The spin of four strongly repelling electrons on a seven-site cluster with nine bonds

The seven sites have one orbital each, and the nine bonds are 1–2–3–4–5, 1–4, 1–5, 1–7, 3–7 and 4–6. The Hamiltonian is H = −t Σ hᵢⱼ + U Σ nᵢ↑nᵢ↓, where hᵢⱼ = Σσ (c†ᵢσ cⱼσ + h.c.) hops along a bond. Here t = 1, so energies are in units of t.

This finite Hubbard model holds four electrons, and E(S) is its lowest energy with total spin S. Which spin does the ground state have at large U, and from which U on can that be proved?

Each U that suffices for the proof is rounded up, as are bounds marked ≤. Ratios come from the printed numbers.

The one-electron levels are −2.8765, −1, −0.4677, 0, 0.4211, 1.3983 and 2.5248. The fully polarized state fills the lowest four, for an energy of −4.3442 at any U. Let T be the hopping, P project on states with no doubly occupied site, and Q = 1 − P. At U = ∞ only PTP is left.

S | multiplets in P | in Q | lowest of T | lowest of PTP
0 | 70 | 126 | −7.7530 | −4.9471
1 | 105 | 105 | −7.2207 | −4.8990
2 | 35 | 0 | −4.3442 | −4.3442

The singlet wins at U = ∞, and since that state feels no repulsion, its energy E* ≈ −4.9471 is an upper bound at every U. For another spin, let γ be the height of PTP above E*, and κ the depth of T below E*, so that Q(H − E*)Q ≥ U − κ. With B = QTP, the Schur complement shows that this spin lies above E* once U > κ + ‖B(PTP − E*)⁻¹B†‖, and more crudely once U > κ + ‖B‖²/γ. For S = 1 the crude value is about 2.2736 + 14.27/0.0481. Keeping all of QHQ gives the exact U at which the spin passes E*. Each value is rounded up and verified (0.03 s in all), and covers every larger U. S = 2 has no states in Q, and stays above E*.

S | κ | γ | ‖B‖² | U that suffices: crude | with the resolvent | with all of QHQ
1 | 2.2736 | 0.0481 | 14.27 | 299 | 150 | 145

So the ground state is a singlet for every U ≥ 145. The crude test asks for 2.1 times that, and the resolvent for 1.03 times. The singlet's own energy is lower at finite U, and an upper bound found at one U holds for all smaller U. Using it in place of E* extends the proof a step at a time.

from U | E(0) ≤ | first other spin to reach it | proved down to U
145 | −5.0119 | 1 | 60.9
60.9 | −5.0987 | 1 | 34
34 | −5.2121 | 1 | 21.2
21.2 | −5.3572 | 1 | 14
14 | −5.5372 | 1 | 9.51
9.51 | −5.7549 | 1 | 6.53
6.53 | −6.0084 | 1 | 4.43
4.43 | −6.2972 | 1 | 2.86

Together these prove S = 0 for all U ≥ 2.86, where we stop. Uncertified values of E(S) − E*, for the spins that depend on U, are:

U | S = 0 | S = 1
5 | −1.259 | −0.980
10 | −0.777 | −0.564
20 | −0.432 | −0.282
50 | −0.183 | −0.089
100 | −0.093 | −0.021
200 | −0.047 | 0.013
500 | −0.019 | 0.034

Other electron numbers N < 7 go the same way. Near ties at U = ∞ are left undecided.

N | E* | other S | κ | γ | ‖B‖² | U with the resolvent | with all of QHQ
2 | −4.6520 (S = 0) | 1 | −0.7755 | 0.7755 | 0.00 | 0 | 0
3 | −5.0215 (S = 1/2) | 3/2 | −0.6773 | 0.6773 | 0.00 | 0 | 0
5 | −4.0978 (S = 3/2) | 1/2 | 4.1229 | 0.0120 | 19.17 | 804 | 798
5 | the same | 5/2 | −0.1747 | 0.1747 | 0.00 | 0 | 0
6 | −2.823 (S = 1 or 2, within 0.01) | – | – | – | – | – | –